Frustrating spins 1/2 and 3/2 on a 7-site fragment of the face-centred cubic lattice

Sites 1, 2, 4, 7 have spin s = 1/2; sites 3, 5, 6 have spin s = 3/2. H = Σ J Sᵢ·Sⱼ over 12 bonds:
J = 1 on 1–3, 1–4, 2–3, 2–4, 5–7, 6–7
J = −1 on 3–6
J = x on 1–2, 3–4, 3–5, 4–6, 5–6
As x rises from 0, bound the first point x* at which the ground state's total spin changes.

Bounds are rounded outwards (lower ones down, upper ones up), and the intercepts and slopes of the states' lines are rounded up. Percentages come from the printed bounds.

Write H = A + xB. For x ≤ 0, Lieb–Mattis applies to the sublattices {1,2,7} and {3,4,5,6}, of spins 3×1/2 = 3/2 and 3×3/2 + 1/2 = 5, so S = 7/2. Let E be the lowest energy with S = 7/2, and F that of the other 6 sectors. Certified diagonalization (<0.1 s) gives, at x = 0:
S | multiplets | energy ≥ | slope ⟨B⟩ ≤
1/2 | 29 | −5.497 | −4.089
3/2 | 46 | −6.174 | −1.922
5/2 | 45 | −6.582 | 1.479
7/2 | 32 | −6.963 | 5.791
9/2 | 17 | −5.016 | 5.859
11/2 | 6 | −2.210 | 6.198
13/2 | 1 | 1.249 | 6.251

Split B into solvable pieces, with S(…) summing spins:
  S(3,6)·S(4,5) ≥ −2×(3 + 1) = −8
  S₁·S₂ ≥ −(1/2)×(1/2 + 1) = −0.75
So B ≥ −8 − 0.75 = −8.75. By Weyl, F ≥ −6.582 − 8.75x while E's state at x = 0 gives E ≤ −6.962 + 5.791x, so x* ≥ 0.38/14.541 ≥ 0.0261.

E and F are concave, so they lie above their chords and below their states' lines ⟨A⟩ + x⟨B⟩. The spin holds while one of E's lines is under F's chords, and has changed once one of F's lines is under E's chords. A coarse scan first finds the spin changed at x = 0.5, so start there.
x = 0.5: E ≥ −4.599 with line −5.334 + 1.472x, and F ≥ −8.047 (S = 1/2) with line −4.81 − 6.473x.
  −6.962 + 5.791x minus F's chord is −0.38 at 0 and 3.9805 at 0.5, so x* ≥ 0.5×0.38/4.3605 ≥ 0.043.
  S = 5/2's line from x = 0, −6.581 + 1.479x, minus E's chord is 0.382 at 0 and −1.2425 at 0.5, so x* ≤ 0.5×0.382/1.6245 ≤ 0.118.
x = 0.1: E ≥ −6.391 with line −6.954 + 5.645x, and F ≥ −6.449 (S = 5/2) with line −6.566 + 1.177x.
  −6.954 + 5.645x minus F's chord is −0.372 at 0 and 0.0595 at 0.1, so x* ≥ 0.1×0.372/0.4315 ≥ 0.0862.
  −6.566 + 1.177x minus E's chord is 0.397 at 0 and −0.0573 at 0.1, so x* ≤ 0.1×0.397/0.4543 ≤ 0.0874.
x = 0.087: E ≥ −6.4637 with line −6.9567 + 5.6676x, and F ≥ −6.4643 (S = 5/2) with line −6.5699 + 1.2151x.
  −6.9567 + 5.6676x minus F's chord is −0.3747 at 0 and 0.0006812 at 0.087, so x* ≥ 0.087×0.3747/0.3753812 ≥ 0.08684.
  −6.5699 + 1.2151x minus E's chord is 0.3931 at 0 and −0.0004863 at 0.087, so x* ≤ 0.087×0.3931/0.3935863 ≤ 0.08690.

So 0.08684 ≤ x* ≤ 0.08690. The width is 0.069% of the lower end, and Weyl's bound reached 30% of that end. To first order in x, S = 5/2 would cross at (−6.582 + 6.963)/(5.791 − 1.479) ≈ 0.0884. Classical spins start to cant near 0.0797. Further diagonalization finds a ground state with S = 5/2 at x = 0.0871; S = 1/2 at x = 0.5, 1, 1.5, 2, 3, 5 and 10.